Lower bounds from spin-reflection positivity for [6]dendralene in the Pariser–Parr–Pople model

The molecule is C₁₂H₁₄, with the SMILES C=CC(=C)C(=C)C(=C)C(=C)C=C. Its 12 carbons, numbered in that order, have one π orbital each, and the 11 bonds are 1–2–3–4, 5–6, 7–8, 9–10, 11–12, 3–5, 5–7, 7–9 and 9–11. The Hamiltonian is H = −t Σ hᵢⱼ + U Σ nᵢ↑nᵢ↓ + Σ Vᵢⱼ(nᵢ − 1)(nⱼ − 1), where hᵢⱼ = Σσ (c†ᵢσ cⱼσ + h.c.) hops along a bond. Here t = 2.4 eV and U = 11.13 eV. The geometry is idealized as flat, with bonds of 1.4 Å and 120° angles; 1–2–3–5, 2–3–5–7, 3–5–7–9, 5–7–9–11 and 7–9–11–12 are trans. The last sum has each pair of atoms once. At r Å apart, Vᵢⱼ is the Mataga–Nishimoto form U/(1 + Ur/14.4) rounded to 0.01 eV, which at the shortest distances gives 5.35 eV at 1.40 Å, 3.87 eV at 2.425 Å and 3.52 eV at 2.80 Å.

E(M) is the lowest energy of this finite lattice model with 12 π electrons and Sᶻ = M, that is, with total spin at least M. We certify these energies and the spin gap.

Bounds are rounded outwards (lower ones down, upper ones up), unless marked ≈. Differences and percentages come from the printed numbers, and errors marked < are rounded up.

Atoms 1, 3, 6, 7, 10 and 11 form one sublattice, against six in the other, and we start from half the difference, M = 0. Exchange particles and holes for the down spins, with a sign on one sublattice. A state becomes a 924×924 matrix W, indexed by the occupations a of six up electrons and b of six down holes. H acts as L(W) = TW + WT + D∘W, where T is the spinless hopping, ∘ multiplies entries, and D(a, b) = ½Σᵢⱼ Vᵢⱼ(aᵢ − bᵢ)(aⱼ − bⱼ) with Vᵢᵢ = 11.13 eV. Moving one electron from atom 1 to 2 costs D = 11.13 − 5.35 = 5.78 eV. The matrix V has no eigenvalue below 4.51 eV, so the cross term −a·Vb is minus a Gram matrix.

Replacing a Hermitian W by |W| can't raise that term and changes no other, so some lowest state has W₀ ⪰ 0 (Lieb). If W ≻ 0 and L(W) ⪰ eW, then E(0) tr(W₀W) = tr(W₀L(W)) ≥ e tr(W₀W). This matrix form of Barta's bound needs only 924×924 factorizations for 853,776 amplitudes. The Hückel levels are ±5.3928, ±4.3247, ±2.9928, ±1.9247, ±1.3319 and ±1.0681 eV. W = 1 has L(W) = 2T, so the lowest six give e ≈ 2×(−17.0350) = −34.0700 eV. The best determinant found gives −17.48644 eV and a converged Lanczos vector −20.32620 eV. Errors below are measured from the latter, as shares of the correlation energy between the two, 2.83976 eV.

The matrix exp(−βT) is a projected spin-density-wave state, and multiplying its entries by exp(−gD), a Jastrow factor, keeps it positive (β and g are in 1/eV). With tr W² = 1 and δ = 10⁻⁷ added to the diagonal, the largest e and the Rayleigh quotient bracket E(0) (a dash is below −100):

β | g = 0 | g = 0.02 | g = 0.05 | g = 0.07 | g = 0.1
0.15 | [−24.6, −14.2] | [−25.3, −13.4] | [−26.2, −12.0] | [−26.9, −11.1] | [−27.7, −9.7]
0.3 | [−72, −17.9] | [−27.6, −17.8] | [−22.5, −17.2] | [−23.2, −16.6] | [−24.4, −15.3]
0.4 | [–, −18.1] | [−59, −18.6] | [−21.6, −18.6] | [−21.9, −18.2] | [−23.1, −17.3]
0.7 | [–, −17.3] | [–, −18.5] | [−44, −19.57] | [−26.6, −19.81] | [−22.5, −19.56]
1.5 | [–, −16.0] | [–, −17.5] | [−75, −19.1] | [−53, −19.71] | [−36, −19.92]
3 | [–, −15.8] | [–, −17.3] | [–, −18.9] | [−89, −19.59] | [−66, −19.85]

The best lower bound here, at β = 0.4 and g = 0.05, errs by 45%, and the best upper bound, at β = 1.5 and g = 0.1, by 14%. The latter state's own lower bound is worse than that of W = 1. Lanczos vectors grown from W = 1 needn't be positive, so δ is tuned for their lower bounds.

steps | least eigenvalue of W | δ | E(0) ≥ | error | E(0) ≤ | error
4 | −0.03 | 0.1 | −26.68 | 224% | −16.178 | 146%
8 | −0.01 | 0.1 | −23.27 | 104% | −19.508 | 29%
12 | −0.009 | 0.1 | −27.58 | 255% | −20.280 | 1.6%
16 | −0.001 | 0.01 | −27.01 | 235% | −20.3239 | 0.081%
24 | −2×10⁻⁵ | 10⁻⁴ | −21.80 | 52% | −20.32620 | <0.0004%
32 | −2×10⁻⁶ | 10⁻⁵ | −20.64 | 11% | −20.32620 | <0.0004%

After 88 Lanczos steps, W's eigenvalues begin 0.787, 0.306, 0.259, 0.222 and 0.187, and 26 of the 924 are below 10⁻⁷. With δ = 10⁻¹⁰ it proves −20.32621 ≤ E(0) ≤ −20.32620 eV, in 13 s. Other sectors go the same way.

M | size of W | free electrons | E(M) ≥ | E(M) ≤ | E(M) − E(M − 1)
0 | 924 | −34.0700 | −20.3263 | −20.3262 | –
1 | 792 | −31.9338 | −18.9891 | −18.9890 | [1.3371, 1.3373]
2 | 495 | −29.2700 | −17.3823 | −17.3822 | [1.6067, 1.6069]
3 | 220 | −25.4206 | −15.2004 | −15.2003 | [2.1818, 2.1820]
4 | 66 | −19.4350 | −11.7155 | −11.7154 | [3.4848, 3.4850]
5 | 12 | −10.7856 | −6.4061 | −6.4060 | [5.3093, 5.3095]
6 | 1 | 0.0000 | 0.0000 | 0.0000 | [6.4060, 6.4061]

So the ground state is a singlet, and the lowest state of higher spin is 1.3371 to 1.3373 eV above it, against 2.1362 eV for free electrons.